Spin conditions in density-matrix bounds: H₂BSe with B–H at 2.4 Å, (7e, 7o)

The model geometry is planar C2v, with these bond lengths in Å: B–Se 1.86; each B–H 1.21. Angle: H1–B–H2 121°. From there B–H1 and B–H2 are set to 2.4 Å, the pieces moving rigidly. H is the Coulomb Hamiltonian of 7 electrons in the 7 natural orbitals of a ²B₂ CASSCF/cc-pVDZ solution, with 17 inner orbitals (10 a₁, 1 a₂, 3 b₁, 3 b₂) kept full. This finite model is defined by its integrals in double precision, and its lower bounds say nothing about the continuum.

Orbitals (C2v labels; main atomic weights):
1 (b₁): π(B–Se); Se 4p 76%, B 2p 24%
2 (b₂): mixed; Se 4p 67%, B 2p 28%
3 (a₁): σ(B–H); H 1s 48%, B 2p 26%
4 (b₂): nonbonding; H 1s 86%, Se 4p 11%
5 (a₁): σ*(B–H); H 1s 52%, B 2s 24%
6 (b₂): σ*(B–H); B 2p 69%, Se 4p 22%
7 (b₁): π*(B–Se); B 2p 74%, Se 4p 24%

The determinant Φ with occupations |2221000⟩ and unpaired spins up lies at −2425.3165 hartree. E is H's lowest doublet eigenvalue, in millihartree (mEh) from there, and −E will be called the correlation energy. How much does each way of imposing the spin tighten the lower bound, and can the bounds order the doublet and the quartet of this H?

Energy bounds are rounded outwards (lower ones down, upper ones up). The gaps and percentages that follow come from the printed numbers.

⟨H⟩ is linear in the one- and two-electron density matrices (the moments), so its minimum under conditions that every state obeys is a lower bound, here certified in interval arithmetic. The minimizing moments are called the optimum. With annihilators a, occupations n = a†a and their total N, ⟨B†B⟩ ≥ 0 for any linear combination B of monomials aa (D), a†a† (Q) or a†a (G). For aaa (T1) or a†aa (T2), the three-electron terms cancel in ⟨B†B + BB†⟩ ≥ 0. T2′ is ⟨B†B + CC†⟩ ≥ 0, where C is of type a†aa and B adds single annihilators to it.

Full CI (208 ²B₂ functions) gives a state Ψ with the leading weights |2221000⟩ 0.628, |2211100⟩ 0.155, |2201200⟩ 0.105, |1121011⟩ 0.014, |2121010⟩ 0.014, |2111110⟩ 0.014 and occupations 1.925, 1.899, 1.573, 1.005, 0.435, 0.089, 0.075. Ψ proves E ≤ −175.916 and is numerically exact, so a lower bound's gap to that is its own slack. The lowest quartet (⁴B₂, led by |2211100⟩ 0.873, |1111111⟩ 0.022) is at most −133.400 and the lowest sextet (⁶B₂, led by |1211101⟩ 0.747, |2111110⟩ 0.171) is at most −7.6.

With only ⟨X(N − 7)⟩ = 0, for X = 1 or a†a, every spin is admitted. ⟨X(S_z − 1/2)⟩ = 0 admits every S ≥ 1/2. ⟨S²⟩ = 3/4 can also be put on spin-averaged moments. One can also fix ⟨S²⟩ together with any S_z of the doublet. In the top component, S_z = 1/2, which is Ψ's and has 4 ↑ and 3 ↓ electrons, ⟨S₋S₊⟩ = 3/4 − 1/2×3/2 = 0, so ⟨XS₊⟩ = 0 as well.

Lower bounds on E, with gaps over the correlation energy (– was not run):
imposed | moments | DQG | DQG+T1 | DQG+T1+T2′ | seconds | ⟨S²⟩ at DQG
no spin | 209 | −195.78 (11%) | −183.75 (4.5%) | −178.33 (1.4%) | 0.2/0.3/1.1 | 0.47
S², averaged | 209 | −194.93 (11%) | −182.58 (3.8%) | −178.32 (1.4%) | 0.2/0.3/1 | 0.75
S_z = 1/2 alone | 503 | −188.85 (7.4%) | −180.34 (2.5%) | – | 0.3/0.5 | 0.77
S², S_z = 1/2, S₊ | 503 | −188.53 (7.2%) | −180.20 (2.4%) | −177.394 (0.84%) | 0.3/0.5/4.8 | 0.75

The top component closes 34% of the averaged DQG gap.

With S_z = 1/2 alone, the DQG optimum breaks ⟨XS₊⟩ = 0 for X = a†₄↓a₄↑.
term of XS₊ | Ψ | that optimum
a†₁↑a†₄↓a₄↑a₁↓ | −0.001 | −0.004
a†₂↑a†₄↓a₄↑a₂↓ | −0.003 | −0.007
a†₃↑a†₄↓a₄↑a₃↓ | −0.054 | −0.040
n₄↓ − n₄↑n₄↓ | 0.123 | 0.139
a†₄↓a†₅↑a₅↓a₄↑ | −0.052 | −0.044
a†₄↓a†₆↑a₆↓a₄↑ | −0.010 | −0.014
a†₄↓a†₇↑a₇↓a₄↑ | −0.003 | 0.003
sum | 0.000 | 0.033

Even in the top component, the DQG optimum violates T1, for example on orbitals 2 [mixed], 3 [σ(B–H)], 4 [nonbonding] and 5, 6 [σ*(B–H)]. Take B₁ = a₆↓a₅↓a₃↓ and B₂ = a₆↓a₄↓a₂↓ (braces are anticommutators).
rounded mean of | Ψ | DQG
{B₁†, B₁} = n₃↓n₅↓n₆↓ + (1−n₃↓)(1−n₅↓)(1−n₆↓) = 1 − n₃↓ − n₅↓ − n₆↓ + n₃↓n₅↓ + n₃↓n₆↓ + n₅↓n₆↓ | 0.112 | 0.105
{B₂†, B₂} = n₂↓n₄↓n₆↓ + (1−n₂↓)(1−n₄↓)(1−n₆↓) | 0.009 | −0.004
{B₁†, B₂} = [n₆↓ + (1−n₆↓)]a†₃↓a†₅↓a₄↓a₂↓ = a†₃↓a†₅↓a₄↓a₂↓ | 0.021 | 0.034
The last column's −0.004 for B₂ is already impossible, and the cross term makes it worse. For B = B₁ − 2B₂, ⟨B†B + BB†⟩ = 0.105 − 4×0.004 − 4×0.034 = −0.047, against 0.064 in Ψ. Alone, this 2×2 block gives E ≥ −188.48, closing 0.4% of the gap.

There too, the DQG optimum violates T2, for example on orbitals 1 [π(B–Se)], 5 [σ*(B–H)] and 7 [π*(B–Se)]. For B = a†₅↑a₇↓a₁↓, {B†, B} = n₁↓(1−n₅↑)n₇↓ + (1−n₁↓)n₅↑(1−n₇↓) = n₅↑ − n₁↓n₅↑ + n₁↓n₇↓ − n₅↑n₇↓ has the mean 0.001 in Ψ, but −0.010 in that optimum. Alone, this inequality gives E ≥ −188.50, closing 0.2% of the gap.

With averaged moments, the DQG optimum violates T1, for example on orbitals 3 [σ(B–H)], 4 [nonbonding] and 5 [σ*(B–H)]. For B = a₅↑a₄↑a₃↑, {B†, B} = n₃↑n₄↑n₅↑ + (1−n₃↑)(1−n₄↑)(1−n₅↑) = 1 − n₃↑ − n₄↑ − n₅↑ + n₃↑n₄↑ + n₃↑n₅↑ + n₄↑n₅↑ has the mean 0.009 in the averaged Ψ, but −0.015 in that optimum.

The quartet is bounded with averaged moments and ⟨S²⟩ = 15/4. With the top component's bounds and the two trial energies, that encloses its height above the doublet.
conditions | quartet ≥ | at least | at most
DQG | −151.36 | −151.36 − (−175.916) = 24.556 | −133.400 − (−188.53) = 55.130
DQG+T1 | −137.31 | −137.31 − (−175.916) = 38.606 | −133.400 − (−180.20) = 46.800
DQG+T1+T2′ | −136.00 | −136.00 − (−175.916) = 39.916 | −133.400 − (−177.394) = 43.994
DQG proves that the doublet is the lower of the two in these orbitals, and the last rung pins the splitting to a width of 4.078, or 9.6% of the trial energies' difference.